Lehmann's and Ritz's bounds from two functions for a hindered plane rotor

(a) A plane rotor has H = −d²/dθ² + V with V = (1/10) cos θ + (1/10) cos 2θ, on 2π-periodic functions and in units of its rotational constant. E₀ < E₁ < … are its levels among states even in θ. Enclose E₀ and E₁ with 2 × 2 matrices.
(b) As in (a), with V = (1/10) cos θ + (1/2) cos 2θ.

Bounds, including those on roots, are rounded outwards (lower ones down, upper ones up). Percentage gaps come from the rounded numbers as printed.

(a) With c = cos θ ∈ [−1, 1], V = c²/5 + c/10 − 1/10.

Without V, level n is n². Since
  V + 1/8 = c²/5 + c/10 + 1/40 = (1/5)(c + 1/4)² + 1/80 ≥ 0
min–max gives E₂ ≥ 4 − 1/8 = 31/8.

Put K = H − 31/8, and take χ₁ = 1 and χ₂ = c. Then Kχ₁ = c²/5 + c/10 − 159/40 and Kχ₂ = c³/5 + c²/10 − 119c/40. Averaging over the normalized measure, ⟨cⁿ⁺²⟩/⟨cⁿ⟩ = (n + 1)/(n + 2) and odd moments vanish, so ⟨c²⟩ = 1/2, ⟨c⁴⟩ = 3/8 and ⟨c⁶⟩ = 5/16. Then
  A₁₁ = (χ₁, Kχ₁) = ⟨c²/5 + c/10 − 159/40⟩ = 1/10 − 159/40 = −31/8
  A₁₂ = (χ₁, Kχ₂) = ⟨c³/5 + c²/10 − 119c/40⟩ = 1/20
  A₂₂ = (χ₂, Kχ₂) = ⟨c⁴/5 + c³/10 − 119c²/40⟩ = 3/40 − 119/80 = −113/80
  B₁₁ = (Kχ₁, Kχ₁) = ⟨c⁴/25 + c³/25 − 79c²/50 − 159c/200 + 25281/1600⟩ = 3/200 − 79/100 + 25281/1600 = 24041/1600
  B₁₂ = (Kχ₁, Kχ₂) = ⟨c⁵/25 + c⁴/25 − 69c³/50 − 139c²/200 + 18921c/1600⟩ = 3/200 − 139/400 = −133/400
  B₂₂ = (Kχ₂, Kχ₂) = ⟨c⁶/25 + c⁵/25 − 59c⁴/50 − 119c³/200 + 14161c²/1600⟩ = 1/80 − 177/400 + 14161/3200 = 2557/640
and the overlaps are S = [[1, 0], [0, 1/2]]. A is negative definite, with determinant 17507/3200.

Write E = 31/8 − s. Ritz's det(A + sS) = 0 is 1600s² − 10720s + 17507 = 0, with roots of at least 3.87974 and 2.82025. Lehmann's det(B + sA) = 0 is 28011200s² − 187762080s + 306798137 = 0, with roots of at most 3.88091 and 2.8222. The latter is Ritz's method for 1/K on the vectors Kχ, and gives lower bounds on E₀ and E₁, since K has no third negative level.

So −0.00591 ≤ E₀ ≤ −0.00474 and 1.05280 ≤ E₁ ≤ 1.05475, gaps of 0.11% and 0.18% of the numerical spacing. The uncertified numerical values are −0.005871 and 1.053428.

(b) With c = cos θ ∈ [−1, 1], V = c² + c/10 − 1/2.

Without V, level n is n². Since
  V + 13/25 = c² + c/10 + 1/50 = (c + 1/20)² + 7/400 ≥ 0
min–max gives E₂ ≥ 4 − 13/25 = 87/25 > 10/3.

Put K = H − 10/3, and take χ₁ = 1 and χ₂ = c. Then Kχ₁ = c² + c/10 − 23/6 and Kχ₂ = c³ + c²/10 − 17c/6. Averaging over the normalized measure, ⟨cⁿ⁺²⟩/⟨cⁿ⟩ = (n + 1)/(n + 2) and odd moments vanish, so ⟨c²⟩ = 1/2, ⟨c⁴⟩ = 3/8 and ⟨c⁶⟩ = 5/16. Then
  A₁₁ = (χ₁, Kχ₁) = ⟨c² + c/10 − 23/6⟩ = 1/2 − 23/6 = −10/3
  A₁₂ = (χ₁, Kχ₂) = ⟨c³ + c²/10 − 17c/6⟩ = 1/20
  A₂₂ = (χ₂, Kχ₂) = ⟨c⁴ + c³/10 − 17c²/6⟩ = 3/8 − 17/12 = −25/24
  B₁₁ = (Kχ₁, Kχ₁) = ⟨c⁴ + c³/5 − 2297c²/300 − 23c/30 + 529/36⟩ = 3/8 − 2297/600 + 529/36 = 10117/900
  B₁₂ = (Kχ₁, Kχ₂) = ⟨c⁵ + c⁴/5 − 1997c³/300 − 2c²/3 + 391c/36⟩ = 3/40 − 1/3 = −31/120
  B₂₂ = (Kχ₂, Kχ₂) = ⟨c⁶ + c⁵/5 − 1697c⁴/300 − 17c³/30 + 289c²/36⟩ = 5/16 − 1697/800 + 289/72 = 15877/7200
and the overlaps are S = [[1, 0], [0, 1/2]]. A is negative definite, with determinant 12491/3600.

Write E = 10/3 − s. Ritz's det(A + sS) = 0 is 1800s² − 9750s + 12491 = 0, with roots of at least 3.337 and 2.079. Lehmann's det(B + sA) = 0 is 22483800s² − 123341100s + 160195159 = 0, with roots of at most 3.375 and 2.112.

So −0.042 ≤ E₀ ≤ −0.003 and 1.221 ≤ E₁ ≤ 1.255, gaps of 3.0% and 2.7% of the numerical spacing. The uncertified numerical values are −0.0345 and 1.2443.